Bounds on Be₂H⁷⁺ (line, R = 0.5 bohr) carried over from other molecules

Two electrons move in the continuum around fixed nuclei: Be(1), H and Be(2) lie on a line in that order, with spacing R, where R = 0.5. In atomic units Ĥ = h₁ + h₂ + 1/r₁₂, with h = −∇²/2 − 4/r_Be(1) − 1/r_H − 4/r_Be(2). Energies omit the nuclear repulsion, 2·4/0.5 + 16/1 = 32. The point group is D∞h, of whose rotations about the z axis only multiples of 45° are used to sort the states. How well do certified results for other charges and sizes bound the energy E of its lowest singlet and triplet, with no new integral?

Bounds are rounded outwards (lower ones down, upper ones up), with L/κ and its weighted sum rounded down. Percentages come from the printed numbers.

Let another molecule have the certified lower bound L, and fit on some of these centres when enlarged κ times. Scaling gives κT − ΣZ/r + 1/r₁₂ ≥ L/κ with its charges Z, where T is the kinetic energy. Averaging over equivalent placings shares those charges out. From a library of solved molecules of comparable charge and size, a linear program picks some, with weights w that use no more repulsion than Ĥ has (Σw ≤ 1), and leave a share t = 1 − Σwκ ≥ 0 of T. If charges totalling z are still missing, they and tT are bounded like a hydrogenic atom, which costs z²/t for singlets and 5z²/(8t) for triplets. Then E is at least Σ wL/κ less that cost. Each row names a molecule, its charges and the centres that it is put on, and κ is the first two centres' distance here over that in the molecule (rounded up if irrational).

singlets of diatomics | L | κ | Z at Be(1) | Z at H | L/κ | w
LiHe³⁺ (3, 2) on H, Be(1) | −14.193 | 0.5/0.6 = 5/6 | 1 | 3 | −17.032 | 3/17
BeLi⁵⁺ (4, 3) on H, Be(1) | −26.769 | 0.5/0.5 = 1 | 1.5 | 4 | −26.769 | 2/17
B₂⁸⁺ (5, 5) on Be(1), Be(2) | −34.558 | 1/1 = 1 | 5 | 0 | −34.558 | 10/17
C₂¹⁰⁺ (6, 6) on Be(1), Be(2) | −50.861 | 1/0.8 = 1.25 | 6 | 0 | −40.689 | 2/17
weighted sum |  | 1 | 4 | 1 | −31.2702 | 1

No charge is missing, so E ≥ −31.2702.

singlets of up to three centres | L | κ | Z at Be(1) | Z at H | L/κ | w
Li₂H⁵⁺ (3, 1, 3) on Be(1), H, Be(2) | −17.496 | 0.5/0.6 = 5/6 | 3 | 1 | −20.996 | 10/17
Be₂Li⁹⁺ (4, 3, 4) on Be(1), H, Be(2) | −39.295 | 0.5/0.5 = 1 | 4 | 3 | −39.295 | 7/51
C₂¹⁰⁺ (6, 6) on Be(1), Be(2) | −50.861 | 1/0.8 = 1.25 | 6 | 0 | −40.689 | 4/17
N₂¹²⁺ (7, 7) on Be(1), Be(2) | −79.698 | 1/0.5 = 2 | 7 | 0 | −39.849 | 2/51
weighted sum |  | 1 | 4 | 1 | −28.8807 | 1

No charge is missing, so E ≥ −28.8807. From above, the library's best singlet trial function for this shape, that of Li₂H⁵⁺ (3, 1, 3) on Be(1), H, Be(2), with κ = 5/6, has T ≤ 8.272, 1/r₁₂ ≤ 1.328 and Σ1/r ≥ 3.844 at Be(1)/Be(2) and 4.028 at H, so E ≤ 8.272/(5/6)² + (1.328 − 8·3.844 − 4.028)/(5/6) ≤ −28.230.

triplets of diatomics | L | κ | Z at Be(1) | Z at H | L/κ | w
BeLi⁵⁺ (4, 3) on H, Be(1) | −21.013 | 0.5/0.5 = 1 | 1.5 | 4 | −21.013 | 0.25
BeLi⁵⁺ (4, 3) on Be(1), Be(2) | −17.246 | 1/1.25 = 0.8 | 3.5 | 0 | −21.558 | 5/28
B₂⁸⁺ (5, 5) on Be(1), Be(2) | −34.001 | 1/1 = 1 | 5 | 0 | −34.001 | 3/7
C₂¹⁰⁺ (6, 6) on Be(1), Be(2) | −49.728 | 1/0.8 = 1.25 | 6 | 0 | −39.783 | 1/7
weighted sum |  | 1 | 4 | 1 | −29.3581 | 1

No charge is missing, so E ≥ −29.3581.

triplets of up to three centres | L | κ | Z at Be(1) | Z at H | L/κ | w
Be₂Li⁹⁺ (4, 3, 4) on Be(1), H, Be(2) | −36.181 | 0.5/0.5 = 1 | 4 | 3 | −36.181 | 1/3
Be₂⁶⁺ (4, 4) on Be(1), Be(2) | −22.842 | 1/1 = 1 | 4 | 0 | −22.842 | 2/3
weighted sum |  | 1 | 4 | 1 | −27.2884 | 1

No charge is missing, so E ≥ −27.2884. From above, the library's best triplet trial function for this shape, that of Li₂H⁵⁺ (3, 1, 3) on Be(1), H, Be(2), with κ = 5/6, has T ≤ 10.666, 1/r₁₂ ≤ 0.905 and Σ1/r ≥ 4.063 at Be(1)/Be(2) and 3.511 at H, so E ≤ 10.666/(5/6)² + (0.905 − 8·4.063 − 3.511)/(5/6) ≤ −26.772.

Solving this system directly shows the losses. In brackets is each bound's distance from the direct upper bound, relative to the ionization energy (the ion's ground energy, from a separate trial function, less this level's upper bound: −15.059 + 28.359 = 13.300 for ¹Σg⁺, −15.059 + 26.905 = 11.846 for ³Σu⁺):

spin | direct enclosure | direct, without electron repulsion | carried lower bounds | carried upper bound
singlet | [−28.3591170, −28.3591014] | −30.120 (13%) | −31.2702 (22%), −28.8807 (3.9%) | −28.230 (0.97%)
triplet | [−26.9050775, −26.9050551] | −28.008 (9.3%) | −29.3581 (21%), −27.2884 (3.2%) | −26.772 (1.1%)

The carried bounds alone put the triplet at least 0.9416 above the singlet.